Free energy of a sixteen-vertex model on the square lattice

Each edge of the infinite square lattice is empty (0) or carries a bond (1). A vertex has Boltzmann weight 1 with no bond, two bonds in line or four bonds; 2 with one bond or three bonds; 3 with two bonds at a right angle. Bound κ = lim Z^(1/N), where Z sums these weights on a rectangle of N vertices, with the outgoing edges free. The free energy per vertex is −kT ln κ.

Bounds are rounded outwards (lower ones down, upper ones up), and the gaps between them come from the printed numbers.

Let λₙ and μₙ be the growth factors of Z per row on an open strip and on a cylinder, with rows of n vertices. Building Z column by column instead uses a matrix S that is symmetric, because the weights are mirror symmetric. Rayleigh's principle for S, with half of a strip as trial vector, gives κ^(n−m) ≥ λₙ/λₘ for even m < n, and tr Sⁿ gives κⁿ ≤ μₙ for even n (Calkin–Wilf).

Each growth factor is the top eigenvalue of a transfer matrix T, in which a row stands for the n edges that lead to the next. Rows equivalent under spatial symmetry or exchanging 0 with 1 form one class. Entry (i, j) sums the weights of all rows of class j that can follow one of class i.

With no vertices a row is one free edge, so λ₀ = 2.
Strip of 1, on 0 alone: λ₁ = 16.
Strip of 2, on 00, 01: T = [68 60; 60 68], so λ₂ = 128.
Cylinder of 2, joined both ways round, on 00, 01: T = [36 32; 32 36], so μ₂ = 68.
Strip of 3, on 000, 001, 010: T = [304 480 240; 240 544 240; 240 480 304], so λ₃ = 1024.
Cylinder of 3, on 000, 001: T = [150 354; 118 386], so μ₃ = 504.
Strip of 4, on 0000, 0001, 0010, 0011, 0101, 0110: T = [1412 2040 2040 900 900 900; 1020 2312 1800 1020 1020 1020; 1020 1800 2312 1020 1020 1020; 900 2040 2040 1412 900 900; 900 2040 2040 900 1412 900; 900 2040 2040 900 900 1412], so λ₄ = 8192.
Cylinder of 4, on 0000, 0001, 0011, 0101: T = [708 2048 904 452; 512 2064 1024 512; 452 2048 1160 452; 452 2048 904 708], so μ₄ = 4112.
Strip of 5, on 00000, 00001, 00010, 00011, 00100, 00101, 00110, 01001, 01010, 01110: T = [6736 9120 9120 7200 4560 7200 7200 7200 3600 3600; 4560 10336 7200 8160 3600 8160 7200 8160 3600 4560; 4560 7200 10336 8160 3600 7200 8160 8160 4560 3600; 3600 8160 8160 11296 3600 8160 8160 7200 3600 3600; 4560 7200 7200 7200 6736 9120 9120 7200 3600 3600; 3600 8160 7200 8160 4560 10336 7200 8160 4560 3600; 3600 7200 8160 8160 4560 7200 10336 8160 3600 4560; 3600 8160 8160 7200 3600 8160 8160 11296 3600 3600; 3600 7200 9120 7200 3600 9120 7200 7200 6736 4560; 3600 9120 7200 7200 3600 7200 9120 7200 4560 6736], so λ₅ = 65536.

Each eigenvalue lies between a Rayleigh quotient and the largest ratio (Tv)ᵢ/vᵢ of a positive vector (Collatz–Wielandt), and what follows uses those enclosures unrounded, or the exact values. The table skips some odd n, takes the best m, and gives the least gap so far in ln κ over the estimated entropy, Δ ≈ 1.32 per vertex.
n | m | κ ≥ | κ ≤ | gap/Δ | time
1 | 0 | 8.0000 | – | – | <0.01 s
2 | 0 | 8.000000000 | 8.246211252 | 2.3% | <0.01 s
3 | 2 | 8.0000 | – | 2.3% | <0.01 s
4 | 2 | 8.0000 | 8.0079 | 0.075% | <0.01 s
5 | 4 | 8.0000 | – | 0.075% | <0.01 s
6 | 4 | 7.99999 | 8.00033 | 0.0031% | <0.01 s
8 | 6 | 7.999999 | 8.000016 | 0.00015% | <0.01 s
10 | 8 | 7.99999999 | 8.00000077 | 7.3×10⁻⁶% | 0.02 s
12 | 10 | 7.999999999 | 8.000000040 | 3.8×10⁻⁷% | 0.07 s

Parity matters here: μ₃^(1/3) = 7.958 is below κ.

Altogether 8.000000000 ≤ κ ≤ 8.000000040, so 2.0794415416 ≤ ln κ ≤ 2.0794415467. With all weights raised to the powers 1 ∓ 0.0002, μ₁₂ gives κ ≤ 7.998786466 and κ ≤ 8.001213836. As ln κ is convex in that power, chords to κ ≥ 8.000000000 bound its slope, the mean log weight per vertex: 0.758516 ≤ ⟨ln w⟩ ≤ 0.758590. So the entropy has 1.320851 ≤ ln κ − ⟨ln w⟩ ≤ 1.320926.